Raising a lower bound one Pauli string at a time: one C=C bond of methylenecyclobutane with its C1–C2 bond stretched to 1.75 Å, in a state of higher spin

Methylenecyclobutane (C₅H₈, SMILES C=C1CCC1, with its heavy atoms numbered from the left), with its C1–C2 bond stretched from 1.32 to 1.75 Å. We keep 4 electrons in 4 atom-centred combinations of RHF/6-31G* orbitals, and freeze the other 34. They are 1 = sp(C1→C2), 2 = sp(C2→C1), 3 = p(C1), 4 = p(C2).

Here we take a higher spin than the mean field has, and keep the same orbitals and geometry.

With 3 up and 1 down electron there are 16 determinants, which fit in 4 qubits. Qubits 1 and 2 say which orbital has no up electron, as 00, 10, 01 or 11 for orbitals 1 to 4, and qubits 3 and 4 say which holds the down electron. In Pauli strings, with rounded coefficients in millihartree and without its constant or any very small terms, H is defined as this sum:
−227 X1 + 16 Z1 + 26 Z2 − 217 X3 − 24 Z3 − 18 Z4 − 118 X1Z2 − 10 Z1Z2 + 7 X1X3 − 133 Z1Z3 + 3 X1Z4 − 3 Z2X3 − 39 X2X4 − 30 Z2Z4 − 112 X3Z4 + 10 Z3Z4 + 2 X1Z2X3 + 3 X1X2X4 + 2 X1Z2Z4 + 2 X1X3Z4 − 3 Z1Z2Z3 + 3 Z1X2X4 − 3 Z1Z3Z4 − 3 X2X3X4 + 3 X2Z3X4 − 2 Z2X3Z4 + 2 X1X2X3X4 + 2 X1Z2X3Z4 − 23 Z1X2Z3X4 − 17 Z1Z2Z3Z4

E₀ is the lowest eigenvalue of this H. Its energy is linear in the moments, the expectation values of Pauli strings. As H is real, we can take the state to be real, so that strings with an odd number of Y's have moment zero. Minimizing ⟨H⟩ over all values of the moments that meet a chosen set of necessary conditions is a semidefinite program, and gives a lower bound (the moment or sum-of-squares hierarchy, or bootstrap).

The conditions that we impose are:
- Box bounds: every moment is within ±1.
- The square O†O has ⟨O†O⟩ ≥ 0 for every real combination O of the operators in a chosen basis, so that their moment matrix ⟨A†B⟩ is positive semidefinite. The basis can hold 1 and any string on one or two qubits, times i if it has an odd number of Y's. Products follow from X² = Y² = Z² = 1, XY = iZ, YZ = iX and ZX = iY. A moment enters the program when it first appears in H or in a condition, so a larger basis can bring new unknowns. So we test a candidate on the known part of its matrix, leaving out the operators whose products with it are new moments.

This H is small enough to diagonalize, so we do that first. To make a trial state, we take the main kets of the exact lowest state, and optimize and round their amplitudes. This trial state, which we don't normalize, gives an upper bound. Its kets give the qubits in order, with Z = 1 on 0 and Z = −1 on 1.
ψ = 20|0000⟩ + 19|1010⟩ + 16|1000⟩ + 15|0010⟩ + 3|1111⟩ + 2|0101⟩ + |1101⟩
Its energy is U ≈ −705.624. By the gap we mean U minus the lower bound, and by a gain or loss a rise or fall of the lower bound. We also use E₀ to judge our progress and decide when to stop.

We start with these operators in the basis:
Basis: 1, X1, iY1, Z1, X2, iY2, Z2, X3, iY3, Z3, X4, iY4, Z4
The bound is then −795.1.

At each step we look for single operators or small groups that would rule out the current minimizer, and shortlist them, mainly by cheap estimates that use ψ. We try each candidate by solving again, and keep the one that raises the bound most per operator. Those that we show or work through are picked afterwards: the winner, and a sample that favours large gains and violations. Choices are made before rounding, and ties or very near ties are broken arbitrarily. Gains, losses and computed bounds follow from the rounded gaps, so a very small gain or loss shows as zero. Moments, matrix entries, weights and other diagnostics are each rounded from unrounded values, so they can disagree in the last digits, or show as zero when small. Numbers are computed in floating point unless they are called proved. Proved bounds are rounded outwards, and the windows between them come from the printed numbers. By the minimizer we mean the optimal moments, taken near their analytic centre if they aren't unique.

The dual solution is a certificate: it writes ⟨H⟩ as the bound plus nonnegative terms, such as weighted squares. A term's slack is its value in ψ, so the slacks add up to the gap and show where the bound, or ψ, falls short. In a tight certificate, an operator's square can therefore have a large weight only if the operator nearly annihilates ψ. A certificate's split into squares isn't unique, so squares that we quote in different places can come from different splits.

Step 1. The gap is 89.5. We try 41 candidates, and show 9.
(a) The minimizer has ⟨X1X2X3X4⟩ = −1 (0.18 in ψ; coefficient 2 in ⟨H⟩, counting every term with this moment), ⟨Z1X2Z3X4⟩ = 1 (0.13 in ψ; coefficient −23 in ⟨H⟩) and ⟨Y1Y3⟩ = −0.36. For O = X2X4 + 0.8 X1X3 − 0.8 Z1Z3,
⟨O†O⟩ = 2.28 + 1.6⟨X1X2X3X4⟩ − 1.6⟨Z1X2Z3X4⟩ + 1.28⟨Y1Y3⟩ = 2.28 − 1.60 − 1.60 − 0.46 = −1.38, against 2.1 in ψ.
Adding X1X3, Z1Z3 and X2X4 would bring in 4 new moments, and constrain ⟨Z1X2Z3X4⟩, ⟨X1Z2X3⟩, ⟨X1X3Z4⟩, ⟨X1X2X4⟩ and 6 more, whose box-bound terms have slack 20 + 4 + 4 + 3 + 15 = 46. They gain 29.6, and separately they gain 7.4, 6.9 and 12.0.
(b) The minimizer has ⟨Z1Z3⟩ = 0.36 (0.23 in ψ), ⟨Z2⟩ = 0.86 (0.98 in ψ), ⟨X1Z2⟩ = 0.986 (0.960 in ψ; coefficient −118 in ⟨H⟩) and ⟨X1⟩ = 0.93. For O = X1 − 0.6 Z2 + 0.3 iY1Z3 − 0.4,
⟨O†O⟩ = 1.61 − 1.2⟨X1Z2⟩ − 0.6⟨Z1Z3⟩ − 0.8⟨X1⟩ + 0.48⟨Z2⟩ = 1.610 − 1.183 − 0.216 − 0.744 + 0.413 = −0.120, against 0.014 in ψ.
Adding iY1Z3 would bring in the new moments ⟨Y1Y2Z3⟩ and ⟨Y1Z3Y4⟩. It gains 16.8.
Gains from other candidates: X1X2 → 9.6; X1Z2 → 10.9; Z1Z2 and Z3Z4 → 33.0; iZ1Y3 → 16.8; X1Z4 → 8.8; iX3Y4 → 9.6; Z3Z4 → 12.9.
We keep iY1Z3.

Step 2. The gap is 72.7. We try 48 candidates, and show 7.
Terms with most slack, taking at most one from each block: 23(1 − ⟨Z1X2Z3X4⟩) has 20; 17(1 − ⟨Z1Z2Z3Z4⟩) has 13.
(a) The minimizer has ⟨X1X2X4⟩ = −1 (0.15 in ψ; coefficient 3 in ⟨H⟩), ⟨X2X3X4⟩ = 1 (0.15 in ψ; coefficient −3 in ⟨H⟩) and ⟨X1X3⟩ = 1.00. For O = X1 − X3 + X2X4,
⟨O†O⟩ = 3 − 2⟨X1X3⟩ + 2⟨X1X2X4⟩ − 2⟨X2X3X4⟩ = 3.00 − 2.00 − 2.00 − 2.00 = −3.00, against 1.0 in ψ.
Adding X2X4 would constrain ⟨X1X2X4⟩, ⟨X2Z3X4⟩, ⟨Z1X2X4⟩ and ⟨X2X3X4⟩, whose box-bound terms have slack 3 + 3 + 3 + 3 = 12. It gains 12.0.
(b) The minimizer has ⟨Z1X2X4⟩ = −1 (−0.05 in ψ; coefficient 3 in ⟨H⟩) and ⟨Z2⟩ = 0.95. For O = X2 + 0.7 iY2 + 0.7 Z1X4,
⟨O†O⟩ = 1.98 − 1.4⟨Z2⟩ + 1.4⟨Z1X2X4⟩ = 1.98 − 1.33 − 1.40 = −0.75, against 0.54 in ψ.
Adding Z1X4 would bring in 4 new moments, and constrain ⟨Z1X2X4⟩, whose box-bound term has slack 3. It gains 2.9.
Gains from other candidates: X1Z2 → 10.8; X1X3, Z2X3 and X3Z4 → 8.0; X1Z4 → 10.8; X2Z3 → 3.0; X3Z4 → 4.0.
We keep X2X4. The new certificate has X2X4 in the square of Z4 + 0.52 Z2 + 0.48 X2X4 + 0.12 X1 − 1.59 + …, with weight 25, and its cross terms with X2X4 supply all of the coefficient 3 of ⟨X1X2X4⟩ in ⟨H⟩.

In tables, O combines the new operators, and perhaps some already in the basis, so that its square has a negative average at the minimizer.

Step 3. The gap is 60.7. We try 43 candidates, and show 8.
The off-diagonal moments that lower the minimizer's energy most, relative to ψ, are ⟨Z1X2Z3X4⟩ = 1 (0.13 in ψ; coefficient −23 in ⟨H⟩), ⟨X2X4⟩ = 0.30 (0.18 in ψ; coefficient −39 in ⟨H⟩), ⟨X1Z2X3Z4⟩ = −1 (1.00 in ψ; coefficient 2 in ⟨H⟩) and ⟨X1Z2X3⟩ = −1 (0.98 in ψ; coefficient 2 in ⟨H⟩).
The minimizer has ⟨Y2Y4⟩ = −0.30 (−0.18 in ψ; coefficient 0 in ⟨H⟩), ⟨Z2⟩ = 0.95, ⟨X1Z4⟩ = 0.96 and ⟨X1X2X4⟩ = 0.17. For O = iY4 + 0.9 iY2 + 0.8 X1X4 + 0.7 X2,
⟨O†O⟩ = 2.94 + 1.8⟨Y2Y4⟩ − 1.6⟨X1Z4⟩ − 1.26⟨Z2⟩ + 1.12⟨X1X2X4⟩ = 2.940 − 0.540 − 1.536 − 1.197 + 0.190 = −0.143, against 0.021 in ψ.
Adding X1X4 would bring in 4 new moments. It gains 1.5.
Other candidates:
add | O | ⟨O†O⟩ | in ψ | gain
X1Z2 | Z2 − Z4 − X1Z2 | −2.9 | 1.0 | 11.4
Z1Z2, iY1X3 | Z1 − Z1Z2 − iY1X3 | −2.9 | 1.0 | 6.9
X1X3 | Z2 + X1X3 − 1 | −2.9 | 1.0 | 10.5
iX1Y3, Z2Z3 | Z3 − iX1Y3 − Z2Z3 | −2.9 | 1.0 | 6.9
iX1Y3, Z3Z4 | Z3 − iX1Y3 − Z3Z4 | −2.9 | 1.0 | 6.9
Z1Z3 | Z1Z3 − 0.6 Z2 − 0.6 iY1Z3 − 0.6 X2X4 | −1.5 | 0.51 | 25.3
X1Z4 | Z2 − Z4 + X1Z4 | −2.9 | 1.0 | 11.5
We keep Z1Z3. To see why Z1Z3 and iY1Z3 go together, note that Z1Z3|1000⟩ = iY1Z3|0000⟩. These kets have amplitudes 16 and 20 in ψ, so they cancel in Z1Z3 − 0.8 iY1Z3. Its square averages to 0.094 in ψ, against 1.0 for Z1Z3 alone. The new certificate has Z1Z3 in the square of iY1Z3 − 0.98 Z1Z3 + 0.73 X1 − 0.49 X3 + …, with weight 74, and its cross terms with Z1Z3 supply −144 of the coefficient −227 of ⟨X1⟩ in ⟨H⟩.

Step 4. The gap is 35.4. We try 37 candidates, and show 8.
Terms with most slack: 17(1 − ⟨Z1Z2Z3Z4⟩) has 13; 2.0(1 + ⟨X1Z2X3Z4⟩) has 4.0; 2.0(1 + ⟨X1Z2X3⟩) has 4.0.
(a) The minimizer has ⟨X1Z2Z4⟩ = −1 (0.97 in ψ; coefficient 2 in ⟨H⟩), ⟨X1X3⟩ = 0.99 and ⟨Z2X3Z4⟩ = 1. For O = X1 − X3 + Z2Z4,
⟨O†O⟩ = 3 − 2⟨X1X3⟩ + 2⟨X1Z2Z4⟩ − 2⟨Z2X3Z4⟩ = 3.00 − 1.98 − 2.00 − 2.00 = −2.98, against 1.0 in ψ.
Adding Z2Z4 would bring in the new moments ⟨Z1Z2Z4⟩ and ⟨Z2Z3Z4⟩, and constrain ⟨Z1Z2Z3Z4⟩, ⟨X1Z2Z4⟩ and ⟨Z2X3Z4⟩, whose box-bound terms have slack 13.0 + 3.9 + 0.1 = 17.0. It gains 16.9.
(b) The minimizer has ⟨X1X3Z4⟩ = −1 (0.98 in ψ; coefficient 2 in ⟨H⟩) and ⟨Z4⟩ = 0.95. For O = Z4 + X1X3 − 1,
⟨O†O⟩ = 3 + 2⟨X1X3Z4⟩ − 2⟨Z4⟩ − 2⟨X1X3⟩ = 3.00 − 2.00 − 1.90 − 1.98 = −2.88, against 1.0 in ψ.
Adding X1X3 would bring in the new moments ⟨X1X2X3⟩ and ⟨X1X3X4⟩, and constrain ⟨X1Z2X3⟩, ⟨X1X3Z4⟩ and ⟨X1X2X3X4⟩, whose box-bound terms have slack 4.0 + 4.0 + 2.4 = 10.4. It gains 10.6.
Gains from other candidates: X1Z4 → 8.5; X1Z4, Z2Z4 and X3Z4 → 23.2; Z1Z4 and Z2Z3 → 12.8; Z2X3 → 4.9; iX2Y4 → 2.6; iY2X4 → 2.0.
We keep Z2Z4.

Step 5. The gap is 18.51. We try 37 candidates, and show 9.
(a) The minimizer has ⟨X1X3Z4⟩ = −1 (0.98 in ψ; coefficient 2 in ⟨H⟩), ⟨Z4⟩ = 0.95 and ⟨X1X3⟩ = 0.98. For O = Z1 − iY1X3 − Z1Z4,
⟨O†O⟩ = 3 − 2⟨X1X3⟩ − 2⟨Z4⟩ + 2⟨X1X3Z4⟩ = 3.00 − 1.96 − 1.90 − 2.00 = −2.86, against 1.0 in ψ.
Adding iY1X3 and Z1Z4 would bring in 5 new moments, and constrain ⟨X1X3Z4⟩, whose box-bound term has slack 4.0. They gain 4.21, and separately they gain 0.14 and 0.15.
(b) The minimizer has ⟨X1Z2X3Z4⟩ = −1 (1.00 in ψ; coefficient 2 in ⟨H⟩) and ⟨Z2Z4⟩ = 0.99. For O = X1X3 + Z2Z4 − 1,
⟨O†O⟩ = 3 + 2⟨X1Z2X3Z4⟩ − 2⟨X1X3⟩ − 2⟨Z2Z4⟩ = 3.00 − 2.00 − 1.96 − 1.98 = −2.94, against 1.0 in ψ.
Adding X1X3 would bring in the new moments ⟨X1X2X3⟩ and ⟨X1X3X4⟩, and constrain ⟨X1Z2X3Z4⟩, ⟨X1Z2X3⟩, ⟨X1X3Z4⟩ and ⟨X1X2X3X4⟩, whose box-bound terms have slack 4.0 + 4.0 + 4.0 + 2.4 = 14.4. It gains 14.59.
Gains from other candidates: X1Z2 → 5.29; X1Z2, X1X3 and X3Z4 → 16.82; Z1Z2 and iY1X3 → 4.06; X1X3, X1Z4 and Z2X3 → 16.58; X1Z4 → 5.04; iX2Y4 → 2.83; iY2X4 → 2.29.
We keep X1X3. Note that X1X3|1000⟩ = X1|1010⟩. These kets have amplitudes 16 and 19 in ψ, so they cancel in X1X3 − 0.84 X1. Its square averages to 0.082 in ψ, against 1.0 for X1X3 alone. The new certificate has X1X3 in the square of X1 + 0.9 iY1Z3 − 0.74 X1X3 + 0.96 + …, with weight 24, and its cross terms with X1X3 supply −35 of the coefficient −217 of ⟨X3⟩ in ⟨H⟩.

If a square averages to −v at the minimizer, forcing it up to zero should raise the bound by about kv²/2, where k is its stiffness. A new operator often gains more than that, since it allows other squares too. One extra solve gives the stiffness of every square: 1/k = gᵀ(∇²Φ)⁻¹g, where g is the gradient of that average with respect to the independent moments, and Φ = −μ Σ log det is the interior-point solver's barrier, summed over the blocks and scalar inequalities, at the central path's point with μ = gap/200. These estimates can be a poor guide, so we leave them out at steps where box bounds account for much of the gap, and out of a step's table, or its set of worked examples, if that has an estimate far above the gap.

Step 6. The gap is 3.92. We try 32 candidates, and show 10.
Terms with most slack: the square of iY1Z3 + 0.88 X3 + 0.82 X1 − 2.07 + … with weight 26 has 3.2.
(a) The minimizer has ⟨X2X4⟩ = 0.30 (0.18 in ψ; coefficient −39 in ⟨H⟩), ⟨Z4⟩ = 0.95, ⟨X1X3Z4⟩ = 0.98 and ⟨X1X2X3X4⟩ = 0.14. For O = Z4 − 0.9 iX2Y4 − 0.8 X1X3 − 0.7 X2X4,
⟨O†O⟩ = 2.94 − 1.8⟨X2X4⟩ − 1.6⟨X1X3Z4⟩ − 1.26⟨Z4⟩ + 1.12⟨X1X2X3X4⟩ = 2.94 − 0.54 − 1.57 − 1.20 + 0.16 = −0.21, against 0.021 in ψ.
Adding iX2Y4 would bring in the new moments ⟨Y1X2Y4⟩, ⟨X2Y3Y4⟩ and ⟨Y1X2Z3Y4⟩, and give the enlarged matrix the lowest eigenvalue −0.11, whose eigenvector's square has stiffness 320, which suggests a gain of 1.9. It gains 2.71.
(b) The minimizer has ⟨X1Z2X3⟩ = 0.985. For O = Z2 − X1X3 − 0.3 iY2X4,
⟨O†O⟩ = 2.09 − 2⟨X1Z2X3⟩ − 0.6⟨X2X4⟩ = 2.090 − 1.970 − 0.180 = −0.060, against 0.027 in ψ.
Adding iY2X4 would bring in the new moments ⟨Y1Y2X4⟩, ⟨Y2Y3X4⟩ and ⟨Y1Y2Z3X4⟩, and give eigenvalue −0.10 and stiffness 340, so we expect 1.7. It gains 2.34.
Gains from other candidates: X1X2 → 0.98; X1X2, X2Z4 and X3X4 → 2.19; iY1Z2 → 0.10; X1X4 → 0.43; X1X4, X2X3 and X2Z4 → 2.19; X1Z4 → 0.77; iY1Z4 → 0.10; X3X4 → 0.86.
We keep iX2Y4. Note that iX2Y4|0000⟩ = −X2X4|0000⟩. So this ket of ψ is annihilated by iX2Y4 + X2X4. Its square averages to 0.045 in ψ, against 1.0 for iX2Y4 alone. The new certificate has iX2Y4 in the square of iX2Y4 + 0.93 X2X4 − 0.27 Z4 − 0.36 + …, with weight 44, and its cross terms with iX2Y4 supply −24 of the coefficient −39 of ⟨X2X4⟩ in ⟨H⟩.

Step 7. The gap is 1.210. We try 25 candidates, and show 8.
Terms with most slack: the square of X3 + 0.92 iY1Z3 + 0.66 X1 − 0.6 + … with weight 77 has 0.77.
add | lowest eigenvector of the enlarged matrix | eigenvalue −v | eigenvector's square in ψ | k | kv²/2 | gain
Y1Y3 | 0.8 iY1Z3 + 0.6 Y1Y3 − 0.2 Z1Z3 − 0.1 iY1 + … | −0.0038 | 0.00060 | 41000 | 0.30 | 0.395
Z1X3, iZ2Y3 | 0.7 Z1 − 0.6 Z1X3 − 0.4 Z3 + 0.2 iZ2Y3 + … | −0.0017 | 0.00071 | 130000 | 0.19 | 0.322
Z1X3, iY3Z4 | 0.7 Z1 − 0.6 Z1X3 − 0.4 Z3 + 0.2 iY3Z4 + … | −0.0020 | 0.00071 | 160000 | 0.32 | 0.454
iZ1Y3 | 0.8 Z1Z3 − 0.6 iZ1Y3 − 0.2 iY1Z3 − 0.1 Z1 + … | −0.0040 | 0.00065 | 34000 | 0.27 | 0.409
X1Z4 | 0.5 X1Z4 + 0.4 X3 − 0.4 Z2Z4 − 0.4 X1X3 + … | −0.0058 | 0.0014 | 8100 | 0.14 | 0.290
X2X3, X3X4 | 0.6 X2 − 0.6 X4 + 0.3 X3X4 − 0.3 X2X3 + … | −0.0022 | 0.0016 | 20000 | 0.048 | 0.046
Z2Z3 | 0.5 iY1Z3 − 0.5 Z1Z3 − 0.4 iY1 + 0.2 Z2Z3 + … | −0.0024 | 0.00071 | 19000 | 0.055 | 0.093
X3Z4 | 0.5 X3Z4 + 0.4 X3 + 0.4 X1 − 0.3 Z4 + … | −0.0050 | 0.00059 | 17000 | 0.21 | 0.332
We keep iZ1Y3. Note that iZ1Y3|1000⟩ = Z1Z3|1010⟩. These kets have amplitudes 16 and 19 in ψ, so they cancel in iZ1Y3 − 0.84 Z1Z3. Its square averages to 0.082 in ψ, against 1.0 for iZ1Y3 alone. The new certificate has iZ1Y3 in the square of Z1Z3 − 0.79 iZ1Y3 − 0.28 iY1Z3 − 0.24 X3 + …, with weight 164.

With 7 operators added, the bound is −706.425 and the gap is 0.801. We stop here, because little is left to gain in this way.

Putting every allowed operator into the basis would leave a gap of 0.698.

To see which of the first 6 choices still matter, we take each out of the final basis in turn:
operators | gain when added | loss if removed now
iY1Z3 | 16.8 | 0.412
X2X4 | 12.0 | 35.3
Z1Z3 | 25.3 | 39.3
Z2Z4 | 16.9 | 21.18
X1X3 | 14.59 | 14.35
iX2Y4 | 2.71 | 1.818

A cheaper search takes the candidate with the highest score per operator at each step, without trying the others. Let −v be the lowest eigenvalue that the candidate's block would have at the minimizer, and s the average in ψ of that eigenvector's square. From the same start, each score picks up to 7 operators, and stops sooner if it finds no candidate that fits. These are its picks, and the gap after each:
By the violation v: X1Z2 → 78.6; X3Z4 → 70.4; X2X4 → 49.5; Z1Z3 → 35.9; X1X3 → 33.5; Z2Z4 → 19.83; iZ1Y3 → 1.241.
By the relative violation v/(v + s): Z2Z4 → 85.5; Z2X3 → 79.4; X3Z4 → 74.4; X1X3 → 70.4; X1X2 → 62.1; X3X4 → 56.3; iZ2Y4 → 55.2.
By their product v²/(v + s): X1Z2 → 78.6; X3Z4 → 70.4; X2X4 → 49.5; Z1Z3 → 35.9; X1X3 → 33.5; Z2Z4 → 19.83; iZ1Y3 → 1.241.
The search above left 0.801 after 7 operators.

For a proof in whole numbers, we take the conditions that we chose, and leave out operators or split blocks wherever that loses little. We then search for whole numbers near their sum-of-squares certificate for 10⟨H⟩, by lattice reduction and simulated annealing. Each Gram matrix W below is given by its lower triangle. It is positive semidefinite, since in Gaussian elimination every pivot is positive, and so Σ W_AB ⟨A†B⟩ ≥ 0.

Z1Z3: 1694
X1: −281 916
iZ1Y3: −1128 234 899
X3: −124 −81 290 839
Z4: −15 15 −141 −560 574
Z2: −15 −590 −28 −15 −106 558
iY1Z3: −611 225 318 6 34 −94 328
1: −147 −261 55 61 77 130 48 279
X1X3: 275 70 −193 −197 10 10 −106 −202 233
iX2Y4: 30 101 0 81 −141 −42 0 −107 32 201
X2X4: −115 15 62 −15 −50 42 38 −54 10 167 178
iY3: 53 89 −15 −30 −74 14 −22 −120 117 0 −19 97
Z3: 16 −113 −32 45 50 0 0 109 −102 4 15 −88 85
Z1: −216 92 189 38 0 −50 50 12 −41 5 15 −15 −3 71
iY1: 180 −67 −154 −32 −25 57 −43 −37 59 0 −11 35 −17 −66 67
Z2Z4: −85 10 51 −10 0 0 29 −44 10 35 42 −1 0 0 3 46
Pivots: 1694, 869, 145, 506, 190, 16, 0.56, 105, 18, 3.4, 0.05, 1.8, 0.65, 0.31, 0.03, 0.02

Subtract the averages of all these from 10⟨H⟩. For example, these coefficients of 10⟨H⟩ split as follows:
⟨X1⟩: −2270 = −2270 (Gram matrices)
⟨X3⟩: −2170 = −2170 (Gram matrices)
⟨X1Z2⟩: −1180 = −1180 (Gram matrices)
⟨X2X4⟩: −390 = −390 (Gram matrices)
⟨X3Z4⟩: −1120 = −1120 (Gram matrices)
Every moment cancels, and the remainder is −7065.
So E₀ ≥ −7065/10. The computed bound was −706.425, so this shorter proof gives up 0.075.

With the trial state, we have proved −706.500 ≤ E₀ ≤ −705.624, a window of 0.876. Our earlier diagonalization gave E₀ ≈ −706.322, so the lower bound is off by 0.178 and the upper by 0.698.